Free energy of the spin-½ XY antiferromagnet on the hyperoctagon lattice at T = 4

The infinite hyperoctagon lattice has sites A, B, C and D in each cell (x,y,z). The bonds are A–B, A–C(1,0,0), A–D(0,0,−1), B–C, B–D, C–D(0,1,0) and their translates, where a bare letter means cell 0. Each site has Pauli matrices X, Y, Z, and H is the sum of XᵢXⱼ + YᵢYⱼ over bonds. Bound f = −T ln tr e^(−H/T) per site.

Bounds are rounded outwards (lower ones down, upper ones up). Gaps and their scale Δ come from the printed numbers, and Δ is rounded up.

Cover the lattice with copies of a tile of N sites. The product of their Gibbs states gives Nf ≤ −T ln tr e^(−H_tile/T) + ⟨cut bonds⟩ (Gibbs–Bogoliubov). For a lower bound, put bonds related by H's symmetries in one class, and divide each coupling in the tile by the share of its class that the tiles keep. H is then the mean of that tiling's symmetric images, and as f is concave in H, Nf is at least the scaled tile's free energy.

The tile 1 = A, 2 = B, 3 = C, 4 = D has these levels, with Sᶻ = ΣZᵢ/2.
Sᶻ = 0: on ↑↑↓↓, ↑↓↑↓, ↑↓↓↑, ↓↑↑↓, ↓↑↓↑, ↓↓↑↑, [0, 2, 2, 0, 0, 0; 2, 0, 0, 2, 0, 0; 2, 0, 0, 0, 2, 0; 0, 2, 0, 0, 0, 2; 0, 0, 2, 0, 0, 2; 0, 0, 0, 2, 2, 0] gives −4, −2 (×2), 2 (×2), 4
Sᶻ = ±1: on ↑↑↑↓, ↑↑↓↑, ↑↓↑↑, ↓↑↑↑, [0, 0, 2, 0; 0, 0, 2, 0; 2, 2, 0, 2; 0, 0, 2, 0] gives −2√3, 0 (×2), 2√3
Sᶻ = ±2: 0
The trace is e^(1) + 2e^(0.866) + 2e^(1/2) + 6 + 2e^(−1/2) + 2e^(−0.866) + e^(−1) ≈ 19.193, and the cut bonds average zero, so f ≤ −2.9545. Scaling 1–2, 2–3, 2–4 by 2 makes the trace e^(2) + 2e^(1.732) + 2e^(1) + 6 + 2e^(−1) + 2e^(−1.73) + e^(−2) ≈ 31.355, so f ≥ −3.4454.

These are the bounds from the most compact tiles found, with times that leave out that search.
N | bonds kept | f ≥ | f ≤ | time
4 | 3 of 6 | −3.4454 | −2.9545 | 0.02 s
8 | 7 of 12 | −3.3607 | −2.9842 | 0.04 s
12 | 12 of 18 | −3.2967 | −3.0144 | 3 s

Now order the sites by z, then y, then x, then letter. Give each a shield, a few earlier sites, and let h be its bonds to earlier sites. By strong subadditivity, f is at least the mean over sites of ⟨h⟩ − T[S(site and shield) − S(shield)]. Each term alone is at least −T ln λmax(R), where R is e^(−h/T) traced over the site.
A has the earlier neighbour D(0,0,−1), and R = 2.128. Its shield then grows by C(0,−1,0), A(−1,0,0), C(1,−1,0), D(1,0,−1).
B has the earlier neighbour A, and R = 2.128. Its shield then grows by C(0,−1,0), A(−1,0,0), D(0,1,−1), D(−1,0,0).
C has the earlier neighbours B, A(−1,0,0), and R has eigenvalues 2.000, 2.261 (×2), 2.521. Its shield then grows by D(0,1,−1), D(−1,1,−1), C(−1,0,0).
D has the earlier neighbours B, C(0,−1,0), and R has eigenvalues 2.000, 2.261 (×2), 2.521. Its shield then grows by D(−1,0,0), D(−1,−1,0), C(1,−1,0).
So −ln(2.128 × 2.128 × 2.521 × 2.521) gives f ≥ −3.36. The Markov entropy decomposition instead minimizes that mean over density matrices that agree wherever their images under H's symmetries overlap, with shields grown to k sites. Its gap to the best tiling's f ≤ −3.0144 is given relative to Δ = 0.369, the most that the best lower bound lets f lie below −T ln 2.
k | unknown averages | f ≥ | gap/Δ | time
1 | 4 | −3.2325 | 59% | 0.2 s
2 | 8 | −3.1492 | 37% | 0.1 s
3 | 60 | −3.1416 | 34% | 0.5 s
4 | 242 | −3.1412 | 34% | 2 s
5 | 1040 | −3.1411 | 34% | 7 s

These are some uncertified averages in the density matrices that attain those bounds, with a dash where none of them holds the sites.
average | k = 1 | k = 2 | k = 5
⟨XX⟩ on A, B | −0.298 | −0.252 | −0.241
⟨XX⟩ on A, C(0,−1,0) | – | −0.088 | −0.014
⟨XX⟩ on D(0,0,−1), C(0,−1,0) | – | 0.260 | 0.006
⟨XX⟩ on B, C(0,−1,0) | 0.579 | 0.120 | 0.057

For comparison, the high-temperature series −T ln 2 − (3/2)T⁻¹ + (5/4)T⁻³ is no bound. It is set beside the bounds on f here.
T | k = 4 ≥ | tiles ≤ | series
16 | −11.185 | −11.152 | −11.184
8 | −5.732 | −5.669 | −5.730
4 | −3.142 | −3.014 | −3.128
2 | −2.090 | −1.830 | −1.980
1 | −1.881 | −1.405 | −0.943